Temple and Lehmann bounds for a Coulomb, logarithmic and linear potential for strangeonium in the d wave

In the continuum in three dimensions, H = −2∇² + V(r), in GeV and GeV⁻¹, for two quarks of mass 0.5, with V(r) = −0.25/r + 0.2 ln r + 0.1r. Bound the lowest level E with ℓ = 2, using N-term polynomials in r times r³ e^(−0.5r) or in r² times r³ e^(−0.035r²) as reduced radial functions. Errors are relative to the kinetic energy.

Bounds are rounded outwards (lower ones down, upper ones up), and Temple's parameter ρ is rounded down. Errors and the gap come from the printed numbers.

Temple's bound, E ≥ ⟨H⟩ − σ²/(ρ − ⟨H⟩) with σ² = ⟨H²⟩ − ⟨H⟩², follows from (H − E)(H − ρ) ≥ 0. It needs a ρ above ⟨H⟩ and no higher than the rest of this sector's spectrum. Interval arithmetic shows V + 12/r² ≥ 2.8402 + 0.04758912/sinh²(0.072r) − 2.20745088 sech²(0.072r). That Pöschl–Teller potential, a constant plus 2[α²s(s − 1)/sinh²(αr) − α²b(b + 1) sech²(αr)] with α = 0.072, s = 2.7 and b = 14.1, adds 2[−α²(b − s − 2n)²] to that constant for n nodes. It therefore has its second level at 2.8402 + 2[−(0.072·9.4)²] ≈ 1.9241, so take ρ = 1.92. For reference, node counting gives 1.50439325 < E < 1.50439326, with a kinetic energy near 0.468. The tables give the N-term Ritz upper bound, that state's variance and Temple bound, and Lehmann's lower bound. Brackets give errors from the middle of the node count's interval.

For u = r³ e^(−0.5r), Hu/u = 5.75/r − 0.5 + 0.1r + 0.2 ln r. ⟨1/r⟩ = 1/6 ≈ 0.166667, ⟨r⟩ = 7 and ⟨ln r⟩ ≈ 1.87278, so ⟨H⟩ ≈ 1.53289. The square is 33.0625/r² − 5.75/r + 1.4 − 0.1r + 0.01r² + 0.04 ln²(r) + 2.3 ln(r)/r − 0.2 ln r + 0.04r ln r, so ⟨H²⟩ ≈ 1.102083 − 0.958333 + 1.400000 − 0.700000 + 0.560000 + 0.146435 + 0.654012 − 0.374557 + 0.564380 ≈ 2.39402 and σ² ≈ 0.04427. Temple subtracts 0.04427/0.3871 ≈ 0.1144.
With u normalized and ru added, the matrices of 1, H and H² are S ≈ [[1, 7], [7, 56]], H ≈ [[1.53289, 10.6719], [10.6719, 88.6252]] and G ≈ [[2.39402, 16.3392], [16.3392, 142.31]]. From the unrounded entries, Ritz's equation is λ² − 3.58007λ + 3.13761 ≈ 0. Lehmann's bound, the best Temple bound in the span, is the root below ρ of det(G − ρH − λ(H − ρS)), here λ² − 5.23948λ + 5.56463 ≈ 0.
N | Ritz | its σ² | its Temple bound | Lehmann
1 | 1.533 (6.1%) | 0.0443 | 1.418 (18%) | 1.418 (18%)
2 | 1.532 (5.9%) | 0.0373 | 1.435 (15%) | 1.480 (5.2%)
3 | 1.50782 (0.73%) | 0.00395 | 1.4982 (1.3%) | 1.5011 (0.70%)
4 | 1.50541 (0.22%) | 0.00401 | 1.4957 (1.9%) | 1.5011 (0.70%)
6 | 1.504467 (0.016%) | 0.000149 | 1.50410 (0.063%) | 1.50422 (0.037%)
8 | 1.504408 (0.0032%) | 0.0000788 | 1.50421 (0.039%) | 1.504319 (0.016%)
At N = 8 (0.2 s), the Ritz state's innermost 1% of probability carries 66% of σ², and its outermost 1% carries 17%. The node count's ρ = 1.934 would take Lehmann's bound to 1.504378 (0.0033%).

For u = r³ e^(−0.035r²), Hu/u = −0.25/r + 0.98 + 0.1r − 0.0098r² + 0.2 ln r. ⟨1/r⟩ = 8√7/(75√π) ≈ 0.15922190, ⟨r⟩ = 32√7/(7√π) ≈ 6.8237958, ⟨r²⟩ = 50 and ⟨ln r⟩ ≈ 1.8812083, so ⟨H⟩ ≈ 1.5088158. The square is 0.0625/r² − 0.49/r + 0.9104 + 0.2009r − 0.009208r² − 0.00196r³ + 0.00009604r⁴ + 0.04 ln²(r) − 0.1 ln(r)/r + 0.392 ln r + 0.04r ln r − 0.00392r² ln r, so ⟨H²⟩ ≈ 0.001750 − 0.078019 + 0.910400 + 1.370901 − 0.460400 − 0.764265 + 0.308700 + 0.144861 − 0.028517 + 0.737434 + 0.534355 − 0.396717 ≈ 2.280483 and σ² ≈ 0.003958. Temple subtracts 0.003958/0.4112 ≈ 0.009625.
Adding r²u gives S ≈ [[1, 50], [50, 3214.29]], H ≈ [[1.50882, 75.0278], [75.0278, 5135.35]] and G ≈ [[2.28048, 112.647], [112.647, 8337.04]]. From the unrounded entries, Ritz's equation is λ² − 3.475270λ + 2.966779 ≈ 0. Lehmann's is λ² − 3.798175λ + 3.446704 ≈ 0.
N | Ritz | its σ² | its Temple bound | Lehmann
1 | 1.50882 (0.95%) | 0.00396 | 1.4991 (1.1%) | 1.4991 (1.1%)
2 | 1.5083 (0.83%) | 0.00388 | 1.4988 (1.2%) | 1.4993 (1.1%)
3 | 1.50466 (0.057%) | 0.000573 | 1.5032 (0.25%) | 1.50348 (0.20%)
4 | 1.50460 (0.044%) | 0.0004653 | 1.50347 (0.20%) | 1.50353 (0.18%)
6 | 1.5044259 (0.0070%) | 0.000123 | 1.50412 (0.058%) | 1.50414 (0.054%)
8 | 1.5044027 (0.0020%) | 0.0000489 | 1.50428 (0.024%) | 1.50428 (0.024%)
At N = 8 (1.3 s), the Ritz state's innermost 1% of probability carries 59% of σ², and its outermost 1% carries 7%.

With ρ = 1.92, the tables give at best 1.504319 ≤ E ≤ 1.5044027, a gap of 0.018%.